Consistent marginals for the spin-1 Heisenberg diamond chain with single-ion anisotropy

Each cell n ∈ ℤ has spins aₙ, bₙ and cₙ of length 1 (ħ = 1), and

H = Σₙ [aₙ·bₙ + aₙ·cₙ + bₙ·aₙ₊₁ + cₙ·aₙ₊₁ + 1.5 bₙ·cₙ + 0.5 [(aᶻₙ)² + (bᶻₙ)² + (cᶻₙ)²]].

Bound the ground-state energy per cell, e, by requiring a cluster's density matrix to look translation invariant.

Gaps and percentages come from the printed, rounded numbers, unless stated otherwise.

On the consecutive sites a₁, b₁, c₁, a₂, b₂ (written a₁…b₂), sharing each term equally among its copies gives

K = (1/2) [a₁·b₁ + a₂·b₂ + (cᶻ₁)²] + a₁·c₁ + b₁·a₂ + c₁·a₂ + (3/2) b₁·c₁ + (1/4) [(aᶻ₁)² + (aᶻ₂)² + (bᶻ₁)² + (bᶻ₂)²],

whose translates add up to H. The lowest sectors of K begin at −4.0484 for total Sᶻ = 0 (51 states), −3.941 for ±1 (45) and −3.139 for ±2 (30). So e ≥ −4.049 (bounds are verified and rounded outwards). Averaged over translations, the true state has the same reduced density matrix (marginal) on a₁b₁ and a₂b₂, and minimizing ⟨K⟩ under that condition raises the bound to −3.53801. To see what matters, each row below requires one more operator to have the same mean on all its copies in the cluster. Each was picked for its gain and simplicity, from up to 13 tried at that step.

operator | copies' means in the previous optimal density matrix | e ≥ | part of the full gain so far | lost if only this row is dropped (from unrounded values)
aₙ·bₙ | −0.27, −1.41 | −3.738 | 61% | 22%
(bᶻₙ)² | 0.72, 0.07 | −3.577 | 92% | 14%
(aₙ·bₙ)² | 1.36, 1.75 | −3.558 | 96% | 5%
aᶻₙbᶻₙ | −0.19, −0.06 | −3.547 | 98% | 2%

The multipliers of these conditions add terms that cancel between translates. Rounded, they give the certificate

K′ = 0.9 a₁·b₁ + 0.1 a₂·b₂ + a₁·c₁ + b₁·a₂ + c₁·a₂ + 1.5 b₁·c₁ + 0.25 (aᶻ₁)² + 0.25 (aᶻ₂)² + 0.4 (bᶻ₁)² + 0.1 (bᶻ₂)² + 0.5 (cᶻ₁)² − 0.1 (a₁·b₁)² + 0.1 (a₂·b₂)² − 0.2 aᶻ₁bᶻ₁ + 0.2 aᶻ₂bᶻ₂.

The lowest sectors of K′ begin at −3.5691 for total Sᶻ = 0, −3.538 for ±1 and −3.164 for ±2. So e ≥ −3.570. The last row's −3.547 uses the multipliers before rounding, and the full −3.53801 uses all the conditions, in separate certificates.

Matrix-product states of bond dimension χ give e ≤ −2.924 (χ = 2), −3.153 (χ = 4), −3.311 (χ = 8), −3.317 (χ = 16) and −3.319 (χ = 32). The best product state found has −2.137, so the correlation energy is about 1.182. The table's three lower bounds impose no condition, equal means for the terms of H, and equal marginals. The gap from the third to −3.319 is given relative to the correlation energy.

best cluster tried of each length | states | no condition | terms of H | marginals | gap | time
a₁…a₂ | 81 | −3.602 | −3.602 | −3.602 | 24% | 0.5 s
a₁…b₂ | 243 | −4.049 | −3.577 | −3.53801 | 19% | 0.2 s
a₁…c₂ | 729 | −4.329 | −3.508 | −3.508 | 16% | 1 s

Hence −3.508 ≤ e ≤ −3.319. The lower bound comes from the marginals on a₁…c₂, by a separate certificate that is not printed. On a₁…c₂, operators outside H add nothing to the digits of −3.508.

uncertified mean (a selection) | optimum on 5 spins | on 6 | trial state
aₙ·bₙ | −0.838 | −0.748 | −0.697
aₙ·cₙ | −0.837 | −0.748 | −0.697
bₙ·aₙ₊₁ | −0.911 | −0.748 | −0.697
cₙ·aₙ₊₁ | −0.796 | −0.748 | −0.697
bₙ·cₙ | −0.714 | −1.000 | −1.000
(aᶻₙ)² | 0.545 | 0.648 | 0.627
(bᶻₙ)² | 0.630 | 0.660 | 0.653
(cᶻₙ)² | 0.655 | 0.660 | 0.653

The optimum has entropy 1.95 bits on a₁…b₂ but 2.72 on a₁b₁, a drop that no translation-invariant state can have. On a₁…c₂ the drop is 1.9 bits.

With coefficient g on O = (aᶻₙ)² + (bᶻₙ)² + (cᶻₙ)², equal marginals within a₁…c₂ and freshly optimized trial states with χ ≤ 16 give:

g | e ≥ | e ≤ | product state | gap | ⟨O⟩ at the optimum | in the trial state
0.25 | −4.002 | −3.804 | −2.472 | 15% | 1.985 | 1.966
0.5 | −3.508 | −3.317 | −2.137 | 16% | 1.969 | 1.932
0.75 | −3.018 | −2.838 | −1.828 | 18% | 1.950 | 1.896
1 | −2.554 | −2.445 | −1.547 | 12% | 0.811 | 0.793
1.5 | −2.197 | −2.100 | −1.064 | 9.4% | 0.628 | 0.601